Young-diagram inequalities for the SU(5) bond-alternating chain

For each n ∈ ℤ, the sites aₙ and bₙ have five states (colours), P swaps two sites, and

H = Σₙ [4 P(aₙ, bₙ) + 3 P(bₙ, aₙ₊₁)].

Bound the ground-state energy per cell, e, in exact rationals.

Bounds and percentage ranges are rounded outwards (lower ends down, upper ends up), but values after ≈ are rounded to the nearest. The gap and percentages come from the printed bounds.

Averaged over n, let x = ⟨P(aₙ, bₙ)⟩ and y = ⟨P(bₙ, aₙ₊₁)⟩, so that e = 4x + 3y. A block here is two groups of sites, with one coupling inside each and one between them. The sum P(A) of all swaps in a group equals Σ(column − row) over the boxes of its Young diagram, which has at most five rows and is written by row lengths. The swaps across are P(A; B) = P(A ∪ B) − P(A) − P(B), and α⊗β → γ gives the diagrams of A, B and A ∪ B. A block's lowest level, averaged over its images under the lattice's symmetries, is a linear inequality on the means, and a linear program combines these.

Single bonds give x ≥ −1 and y ≥ −1, so e ≥ −4 − 3 = −7. Such blocks of three, four, five or six gain nothing in x and y alone.

Bring in the uncoupled p = ⟨P(aₙ, aₙ₊₁) + P(bₙ, bₙ₊₁)⟩/2 and q = ⟨P(aₙ, bₙ₊₁)⟩, which must cancel in the end:
- 2P(a₁, a₂; b₁) − P(a₁, a₂) is least for [11]⊗[1] → [111], at 2(−3 + 1) − (−1) = −3, tied with [2]⊗[1] → [21], so 2x + 2y − p ≥ −3.
- 2P(a₁, b₂; b₁) − P(a₁, b₂) is least for [11]⊗[1] → [111], at 2(−3 + 1) − (−1) = −3, tied with [2]⊗[1] → [21], so 2x + 2p − q ≥ −3.
- P(a₁, b₁, a₃, b₃; a₂, b₂) is least for [211]⊗[11] → [21111], at −9 + 2 + 1 = −6, so y + 2p + q ≥ −3.
Then e = (2/3)x + (4/3)(2x + 2y − p) + (1/3)(2x + 2p − q) + (1/3)(y + 2p + q) ≥ −2/3 − 4 − 1 − 1 = −20/3 ≈ −6.6667. An optimal point is x = −1, y = −8/9, p = −7/9, q = −5/9.

Bring in the uncoupled r = ⟨P(aₙ, aₙ₊₂) + P(bₙ, bₙ₊₂)⟩/2, which must cancel in the end:
- 3P(a₁, b₂, a₃; a₂) − P(a₁, b₂, a₃) is least for [111]⊗[1] → [1111], at 3(−6 + 3) − (−3) = −6, tied with [21]⊗[1] → [211] and [3]⊗[1] → [31], so 3x − y + 6p − q − r ≥ −6.
- P(a₁, b₂, b₃; b₁, a₂, a₃) is least for [111]⊗[21] → [21111], at −9 + 3 − 0 = −6, tied with [21]⊗[111] → [21111], so 3x + y + 2p + q + 2r ≥ −6.
- 2P(a₁, a₃; a₂) − P(a₁, a₃) is least for [11]⊗[1] → [111], at 2(−3 + 1) − (−1) = −3, tied with [2]⊗[1] → [21], so 4p − r ≥ −3.
Then e = (1/4)x + (3/2)(2x + 2y − p) + (1/8)(3x − y + 6p − q − r) + (1/8)(3x + y + 2p + q + 2r) + (1/8)(4p − r) ≥ −1/4 − 9/2 − 3/4 − 3/4 − 3/8 = −53/8 = −6.625. An optimal point is x = −1, y = −7/8, p = −3/4, q = −5/8, r = 0.

All two-group blocks of up to six among seven consecutive sites (ordered a₁, b₁, a₂, …), with 9 unknowns, give e ≥ −139/21 ≈ −6.6190 from 7 inequalities, a separate certificate that is not printed. The uncoupled p, q and r were picked with hindsight, by trying subsets of the means in this program's certificate.

From above, take products of antisymmetrized blocks. A swap is −1 inside one, and between blocks its mean is the chance of equal colours. Periods of 1, 2, 3, 4 and 5 cells were searched.
- Single sites, repeated every cell: give colour 1 to a₁ and colour 2 to b₁. Then x = 0 and y = 0, so e ≤ 0.
- Pairs, repeated every two cells: antisymmetrize a₁b₁ in colours {1, 2} and a₂b₂ in colours {3, 4}. Then x = −1 and y = 0, so e ≤ −4.
- Up to five sites, repeated every five cells: antisymmetrize a₁b₁a₂b₂a₃ in a singlet and b₃a₄b₄a₅b₅ in a singlet. Then x = (−4×1 + 1/5)/5 = −19/25 and y = (−4×1 + 1/5)/5 = −19/25, so e ≤ −133/25 = −5.32.

Numerically, weighted clusters of 7 sites certify e ≥ −6.463 (0.3 s), and a matrix-product state of bond dimension 32 certifies e ≤ −6.143 (5 s). The gap between the rational bounds −139/21 (from all two-group blocks) and −133/25 is 1.30, about 17% of the best upper bound's depth below the infinite-temperature energy of 1.4. By the numerical bounds, the rational lower bound's own error is 12 to 37% of that gap.

The matrix-product state has x = −0.910, y = −0.835, p = −0.533, q = −0.179 and r = 0.186 (uncertified).